Bose–Hubbard model on the Kekulé honeycomb lattice at fixed chemical potential: moment bootstrap

Each site of the infinite Kekulé honeycomb lattice (disjoint hexagons, joined by link bonds) holds any number of bosons, n = b†b. A site has 2 hexagon bonds and 1 link bond.
H = −Σ_hexagon (b_i†b_j + h.c.) − ¼ Σ_link (b_i†b_j + h.c.) + 3 Σ n_i(n_i − 1) − (11/2) Σ n_i.
Bound e, the lowest energy per site over all particle numbers.

Bounds and proved ranges are rounded outwards (lower ends down, upper ends up). Gaps come from the rounded bounds.

For a first lower bound, dropping (b_i − b_j)†(b_i − b_j) ≥ 0 from every bond leaves 3n(n − 1) − (31/4)n on each site. For n = 0, 1, 2, … this convex function starts 0, −31/4, −19/2, −21/4, 5, so e ≥ −19/2.

Trial states give the upper bounds −7.234 from a mean-field product with ⟨n⟩ = 1.64 and |⟨b⟩| = 1.11; −7.338 from a product of clusters of 4 sites.

The bootstrap works with the moments of a large periodic lattice's ground state, which stays a ground state when averaged over the space group, complex conjugation and the global phase. Let 1 be a neighbour of site 0 across a hexagon bond and 2 be a neighbour across a link bond, and average over the choices. Then
e = −(11/2)⟨n⟩ + 3⟨b†²b²⟩ − 2⟨b₀†b₁⟩ − ¼⟨b₀†b₂⟩.
Minimizing this under constraints that the ground state obeys gives a lower bound. For any operators O, the matrix ⟨O†O′⟩ is positive (positivity), and ⟨[H, O]⟩ = 0 (stationarity). As no O can lower the energy, the matrix G(O, O′) = ½⟨O†[H, O′] + O′†[H, O]⟩ is positive too (stability). For example,
G(b, b) = (11/2)⟨n⟩ − 6⟨b†²b²⟩ + 2⟨b₀†b₁⟩ + ¼⟨b₀†b₂⟩
G(b†, b†) = −11/2 + (13/2)⟨n⟩ + 6⟨b†²b²⟩ − 2⟨b₀†b₁⟩ − ¼⟨b₀†b₂⟩
G(n, n) = 2⟨b₀†b₁⟩ + ¼⟨b₀†b₂⟩
G(b², b²) = 5⟨b†²b²⟩ − 12⟨b†³b³⟩ + 4⟨b₀†²b₀b₁⟩ + ½⟨b₀†²b₀b₂⟩
G(b†b², b†b²) = −½⟨b†²b²⟩ − (25/2)⟨b†³b³⟩ − 6⟨b†⁴b⁴⟩ + 4⟨b₀†²b₀b₁⟩ + ½⟨b₀†²b₀b₂⟩ + 2⟨b₀†³b₀²b₁⟩ + ¼⟨b₀†³b₀²b₂⟩
G(b†², b†²) = −10 + 52⟨n⟩ + 67⟨b†²b²⟩ + 12⟨b†³b³⟩ − 8⟨b₀†b₁⟩ − ⟨b₀†b₂⟩ − 4⟨b₀†²b₀b₁⟩ − ½⟨b₀†²b₀b₂⟩
G(b, b†b²) = −½⟨b†²b²⟩ − 6⟨b†³b³⟩ + 2⟨b₀†²b₀b₁⟩ + ¼⟨b₀†²b₀b₂⟩

The first rung is positivity for the operators 1, b₀², b₀³, and b, b† and n on site 0 and its 3 neighbours. Later rungs add stationarity and stability, which grow with the moments in use, and these groups of operators with their adjoints (not counting any that the first rung has):
hops (6 operators): b_i†b_j, n_j on bonds at site 0
far (30 operators): b within three steps
two-step (18 operators): b_i†b_k for two-step paths that contain site 0
cubics (32 operators): b_i, n_i b_i, n_i b_j, b_i†b_j² on the hops' bonds
pairs (13 operators): b_i², b_i b_j there
quartics (19 operators): b_i†²b_i², b_i†²b_i b_j, n_i n_j there
integers: ⟨O†(n₀ − m)(n₀ − m − 1)O′⟩ is positive, for m = 0…3 and O of degree 2 or less
Each dual certificate is checked in interval arithmetic. Its residual is controlled by a priori bounds ⟨b†ᵏbᵏ⟩ ≤ 2.3, 3.0, 2.8, 1.9, … for k = 1, 2, …, which follow from G(bᵏ, bᵏ) ≥ 0.

Each row keeps the earlier constraints. Where there was a choice, the first column shows the gap that each candidate would leave, and the best was taken. Gaps to −7.338 are relative to the size of the best trial state's hopping energy, which is 2.84.
gap if added | added | moments | largest matrix | e ≥ | gap | seconds (other candidates excluded)
– | first rung | 11 | 5 | −9.631 | 81% | 0.02
– | stationarity and stability | 20 | 5 | −9.631 | 81% | 0.02
hops 20%, far 81%, two-step 51%, cubics 28%, pairs 81%, quartics 58%, integers 76% | hops | 79 | 11 | −7.916 | 20% | 0.03
far 20%, two-step 17%, cubics 15%, pairs 16%, quartics 13%, integers 20% | quartics | 178 | 30 | −7.715 | 13% | 0.08
far 13%, two-step 10%, cubics 13%, pairs 13%, integers 12% | two-step | 268 | 48 | −7.636 | 10% | 0.1
far 10%, cubics 9.7%, pairs 10%, integers 9.8% | cubics | 470 | 48 | −7.614 | 9.7% | 0.3
far 7.8%, pairs 9.7%, integers 8.8% | far | 866 | 48 | −7.560 | 7.8% | 1
pairs 7.8%, integers 7.3% | integers | 874 | 48 | −7.544 | 7.3% | 1
– | pairs | 874 | 48 | −7.544 | 7.3% | 1
The last rung has 128 stationarity equations. Its gap is 14% without stability, 11% without quartics, 9.7% without hops, 9.5% without cubics, 8.8% without far, 8.5% without two-step, 7.8% without integers, 7.5% without stationarity and still 7.3% without pairs.

Some optimal moments of the first and last rungs follow. They are uncertified, and quantities at an optimum use their unrounded values. Extremizing a moment on the last rung, with the energy held below the best trial state's, proves a range for it. A dash marks a first-rung moment that isn't in e.
moment | first rung | last rung | proved range
⟨n⟩ | 1.79 | 1.66 | 1.48 to 1.83
⟨b†²b²⟩ | 1.42 | 1.51 | 1.08 to 1.90
⟨b₀†b₁⟩ | 1.79 | 1.32 | 1.09 to 1.45
⟨b₀†b₂⟩ | 1.79 | 1.15 | 0.11 to 1.38
⟨n₀n₁⟩ | – | 2.63 | 2.04 to 3.19
⟨b†³b³⟩ | – | 0.48 | 0.20 to 0.75
At the last optimum, G(b, b†b²)² ≤ G(b, b) G(b†b², b†b²) reads 0.0351² ≤ 3.01 × 1.87. The density is strictly between 1 and 2, which excludes a Mott insulator of integer filling. In all, −7.544 ≤ e ≤ −7.338. Fitted to the last rung's moments, the operator A ≈ b₀ + 0.93n₀b₀ − 0.92 Σ_hexagon b_j − 0.28 Σ_link b_j + 0.23n₀ Σ_hexagon b_j + 0.095n₀ Σ_link b_j − 0.33 Σ_hexagon n_j b_j − 0.05 Σ_link n_j b_j has ⟨A†A⟩ = 0.034 before rounding, against 1.7 for its first term alone, so its square is a nearly tight constraint.

With stationarity, stability, hops, quartics and two-step added, at other chemical potentials:
coefficient of Σ n | e ≥ | trial state's e | ⟨n⟩
−5/2 | −3.43 | −3.20 | 0.84 to 1.34
−4 | −5.32 | −5.07 | 1.10 to 1.61
−7 | −10.33 | −10.00 | 1.62 to 2.13
−17/2 | −13.41 | −13.06 | 1.88 to 2.38